Lower bounds from smaller clusters, for t d K⁻ μ⁻

Four point charges move in continuous three-dimensional space, with H = Σ pᵢ²/2mᵢ + Σᵢ<ⱼ qᵢqⱼ/rᵢⱼ and ħ = 1. Particles 1 to 4 are t, d, K⁻, μ⁻, with charges +1, +1, −1, −1 and masses 26.58, 17.75, 4.672, 1 in muon masses, so that energies are in muonic hartree. Only Coulomb forces act, and nothing decays. E is the bottom of the spectrum, at zero total momentum. Labels such as 13 name groups of particles. Bound E by splitting H.

Bounds are rounded outwards (lower ones down, upper ones up), with the hydrogen molecules' inverse masses and each ν in the sums over pairs rounded down. Gaps, and percentages of them, come from the printed numbers.

If H is split into pieces, E is at least the sum of their ground energies. An attraction −g/r with kinetic energy νk²/2, where the momentum k is conjugate to the separation, has the ground energy −g²/(2ν). An isolated pair has ν = 1/mᵢ + 1/mⱼ:
attracting pairs | g | ν | energy alone
13 | 1 | 1/26.58 + 1/4.672 | −1.987
14 | 1 | 1/26.58 + 1 | −0.4819
23 | 1 | 1/17.75 + 1/4.672 | −1.849
24 | 1 | 1/17.75 + 1 | −0.4733

Drop the repulsions (12, 34) and divide each particle's kinetic energy equally among its attractions. Rounded down, the pairs get ν₁₃ = 0.1258; ν₁₄ = 0.5188; ν₂₃ = 0.1351; ν₂₄ = 0.5281, so E ≥ −½[1/0.1258 + 1/0.5188 + 1/0.1351 + 1/0.5281] ≥ −9.5861. Better, particle 1 gives all to 13; 2 gives all to 23; 3 gives 0.54 to 13 and 0.46 to 23; 4 gives 0.5 to 14 and 0.5 to 24. Then ν₁₃ = 0.1532; ν₁₄ = ν₂₄ = 0.5; ν₂₃ = 0.1547, and E ≥ −½[1/0.1532 + 2 × 1/0.5 + 1/0.1547] ≥ −8.4958.

At zero total momentum p₁ can be eliminated, and any combination Σcₙpₙ with cⱼ − cᵢ = 1 (and c₁ = 0) is conjugate to the separation of i and j. A semidefinite program picks
k₁₃ = 0.44p₂ + p₃ + 0.26p₄, ν₁₃ = 0.1966
k₁₄ = 0.06p₂ + 0.03p₃ + p₄, ν₁₄ = 0.541
k₂₃ = −0.49p₂ + 0.51p₃ − 0.18p₄, ν₂₃ = 0.206
k₂₄ = −0.07p₂ − 0.02p₃ + 0.93p₄, ν₂₄ = 0.544
To three decimals, Σνk² is 0.092p₂² + 0.251p₃² + 1.031p₄² + 0.074p₂·p₃ + 0.075p₂·p₄ + 0.077p₃·p₄, and twice the kinetic energy is 0.094p₂² + 0.252p₃² + 1.038p₄² + 0.075p₂·p₃ + 0.075p₂·p₄ + 0.075p₃·p₄. Unrounded, the latter minus the former is positive semidefinite. So E ≥ −½[1/0.1966 + 1/0.541 + 1/0.206 + 1/0.544] ≥ −6.8138.

A triple can also keep part of a repulsion. Each takes a positive part of the kinetic form, which fixes its three ν (rounded here, with their shares of the isolated values; the rest of each is spent in triples that lack that pair). Its energy is at least inf (hφ)/φ for its Hamiltonian h and any φ > 0 (Barta). Here log φ is a polynomial of 255 terms in compactified distances, and Bernstein expansions verify the infimum. With optimized shares:
134: potential −0.28/r₁₃ − 0.71/r₁₄ + 0.54/r₃₄, with ν₁₃ = 0.06842 (27%), ν₁₄ = 0.39903 (38%), ν₃₄ = 0.26561 (22%). Its pair 14 alone would have −0.6317, and the triple is above −0.63659.
234: potential −0.24/r₂₃ − 0.66/r₂₄ + 0.46/r₃₄, with ν₂₃ = 0.06402 (24%), ν₂₄ = 0.41165 (39%), ν₃₄ = 0.25593 (21%). Its pair 24 alone would have −0.5291, and the triple is above −0.53341.
123: potential −0.72/r₁₃ − 0.76/r₂₃ + 0.88/r₁₂, with ν₁₃ = 0.1799 (71%), ν₂₃ = 0.2004 (74%), ν₁₂ = 0.0081 (8.6%). Its pair 13 alone would have −1.441, and the triple is above −1.45041.
124: potential −0.29/r₁₄ − 0.34/r₂₄ + 0.12/r₁₂, with ν₁₄ = 0.3799 (37%), ν₂₄ = 0.3883 (37%), ν₁₂ < 0.0001. Its pair 24 alone would have −0.1489, and the triple is above −0.27970.
So E ≥ −0.63659 − 0.53341 − 1.45041 − 0.27970 ≥ −2.9002.

Alternatively, keep all six forces. At each distance R of its nuclei, a hydrogen molecule's electrons lie above the clamped curve W(R), which includes 1/R and is bounded below separately. Let −ε(s) be the resulting lower bound on the nuclear motion sk²/2 + W, so that ε(0) = 1.1746. Let 3 and 4 play the molecule's electrons, with an inverse mass of at least a = 0.214, and keep only the relative motion of 1 and 2, whose inverse masses, rounded down, add up to ν = 0.09395. Scaling gives s = ν/a ≥ 0.43, and E ≥ −ε/a = −1.0259/0.214 ≥ −4.7940. Better, give a share θ of the whole potential to this molecule, with a = 0.214, and the rest to a second, of opposite charges, in which 1 and 2 play the electrons, with inverse mass b = 0.03762. What is left lets the nuclei vibrate with s = (0.09395 − 2b)/a ≥ 0.087 and (1.214 − 2a)/b ≥ 20. So E ≥ −1.0943θ²/a − 1.0118(1 − θ)²/b, whose maximum, near θ = 0.840, is at least −4.2967. The value ε = 1.0118 isn't set by the well, but is all that is proved about W beyond R = 170.

From above, 200 correlated Gaussians give E ≤ −2.5655, in ball arithmetic. Relative to that energy:
pieces | E ≥ | gap | seconds
pairs, equal shares | −9.5861 | 274% | –
pairs, tuned shares | −8.4958 | 231% | –
pairs, mixed momenta | −6.8138 | 166% | 0.06
triples | −2.9002 | 13% | 140
one hydrogen molecule | −4.7940 | 87% | –
two hydrogen molecules | −4.2967 | 67% | –
Thus −2.9002 ≤ E ≤ −2.5655, from the row for triples. Triples close 92% of the gap that pairs leave.

The rest is uncertified. The triples' own trial energies add up to −2.8740, so up to about 7.8% of their gap comes from bounding them, and the rest from the splitting. With the repulsions dropped, the best triples would give about −6.51. In the Gaussian state the repulsion is 1.41 (12) and 0.796 (34), or 52% of the pairs' gap of 4.2483. Each triple's mean in that state exceeds its bound. The last column is the loss, relative to |E|, of the best splitting without that triple and its copies.
triple | mean | excess, over all copies | loss without it
134 | −0.53371 | 0.10288 | 14%
234 | −0.42039 | 0.11302 | 12%
123 | −1.39978 | 0.05063 | 84%
124 | −0.21172 | 0.06798 | 5.0%

The relaxations' optimal ⟨1/r⟩, beside the Gaussian state's:
pairs | coupling | pairs' optimum | triples' optimum | Gaussians
12 | +1 | dropped | 0.94 | 1.41
13 | −1 | 5.09 | 2.8 | 3.17
14 | −1 | 1.85 | 1.0 | 0.870
23 | −1 | 4.85 | 2.3 | 2.38
24 | −1 | 1.84 | 1.1 | 0.915
34 | +1 | dropped | 0.42 | 0.796